Hydrogen in a spherical cavity with a metal wall: local-energy bounds

In atomic units, H = −½∇² − 1/r + 1/6 − 3/(36 − r²) acts in the 3D continuum region r < 6, with ψ = 0 at r = 6. The last two terms are the potentials of the charge that the nucleus and the electron induce on the grounded wall. Bound E, the lowest level with ℓ = 0, from both sides. Levels are counted within that sector.

Bounds are rounded outwards (lower ones down, upper ones up). Gaps come from the printed numbers.

Put r = 6x and write the radial function as f(x). On 0 < x < 1,
  Hf = [−(x − x³)f″ − (2 − 2x²)f′ − (12 − 6x − 12x² + 12x³)f]/(72x − 72x³).
The boundary condition is f(1) = 0. If f > 0 inside, E lies between the extremes of the local energy e = Hf/f (Barta). For e to stay finite, f needs f′(0) = −6f(0) (the cusp) and f″(1) = f′(1).

For f = a₀ + a₁x + a₂x² + a₃x³ that means 6a₀ + a₁ = 0, a₀ + a₁ + a₂ + a₃ = 0 and a₁ − 3a₃ = 0, so f = 1 − 6x + 7x² − 2x³ = (1 − x)(1 − 5x + 2x²). It has a zero between 0 and 1/2, since f(1/2) = −1/2, and gives no bound.

Degree 8 allows:
  f = (1 − x)(47 − 235x + 594x² − 936x³ + 963x⁴ − 629x⁵ + 237x⁶ − 39x⁷) = 47 − 282x + 829x² − 1530x³ + 1899x⁴ − 1592x⁵ + 866x⁶ − 276x⁷ + 39x⁸,
  f′ = −282 + 1658x − 4590x² + 7596x³ − 7960x⁴ + 5196x⁵ − 1932x⁶ + 312x⁷,
  f″ = 1658 − 9180x + 22788x² − 31840x³ + 25980x⁴ − 11592x⁵ + 2184x⁶,
  (72x − 72x³)·Hf = −1308x + 6720x² − 13620x³ + 10764x⁴ + 3798x⁵ − 11100x⁶ + 180x⁷ + 11916x⁸ − 10662x⁹ + 3780x¹⁰ − 468x¹¹,
  e = (−218 + 684x − 684x² − 258x³ + 801x⁴ + 10x⁵ − 751x⁶ + 474x⁷ − 78x⁸)/(564 − 2256x + 4308x² − 4104x³ + 324x⁴ + 4008x⁵ − 4704x⁶ + 2376x⁷ − 468x⁸).
Expand both polynomials in x^j(1 − x)^(8 − j):
j | numerator | denominator | ratio
0 | −218 | 564 | −0.3865
1 | −1060 | 2256 | −0.4699
2 | −2000 | 4308 | −0.4643
3 | −2206 | 5952 | −0.3706
4 | −2069 | 4944 | −0.4185
5 | −1314 | 3048 | −0.4311
6 | −495 | 1260 | −0.3929
7 | −144 | 336 | −0.4286
8 | −20 | 48 | −0.4167
The denominators are positive, so f has no other zero and e is a weighted mean of the ratios. Rows 1 and 3 prove −0.4699 ≤ E ≤ −0.3706. Subdivision sharpens that to −0.4342 ≤ E ≤ −0.3865, with e least near x = 0.27.

The next level in the sector is Δ ≈ 0.447 higher. Polynomials fitted to flatten e about a numerical solution's energy, checked exactly, give:
degree | lower | upper | gap/Δ | seconds
5 | −0.66 | −0.03 | 1.4 | 0.008
7 | −0.444 | −0.394 | 0.11 | 0.009
9 | −0.4261 | −0.4242 | 0.0043 | 0.01
11 | −0.425179 | −0.425141 | 8.5e-5 | 0.02
14 | −0.425159884 | −0.425159853 | 6.9e-8 | 0.02

At E ≈ −0.4252 the eigenfunction's series begins 1 − 6x + 18.1x² − 36.4x³ + 54.7x⁴ − 65.1x⁵, and f/47 begins 1 − 6x + 17.6x² − 32.6x³ + 40.4x⁴ − 33.9x⁵. The printed f of degree 8 has ⟨r⟩ ≈ 1.532, against 1.531 for the eigenfunction (both uncertified). Its bounds are 0.11 Δ apart, while its mean energy is only 8.4e-5 Δ above E (from unrounded values).

The sector's lowest level of H + g/r is concave in g, with slope ⟨1/r⟩. Local-energy bounds put it above −0.332 at g = 0.1, above −0.529 at g = −0.1 and below −0.425 at g = 0. The two chords give 0.93 ≤ ⟨1/r⟩ ≤ 1.04.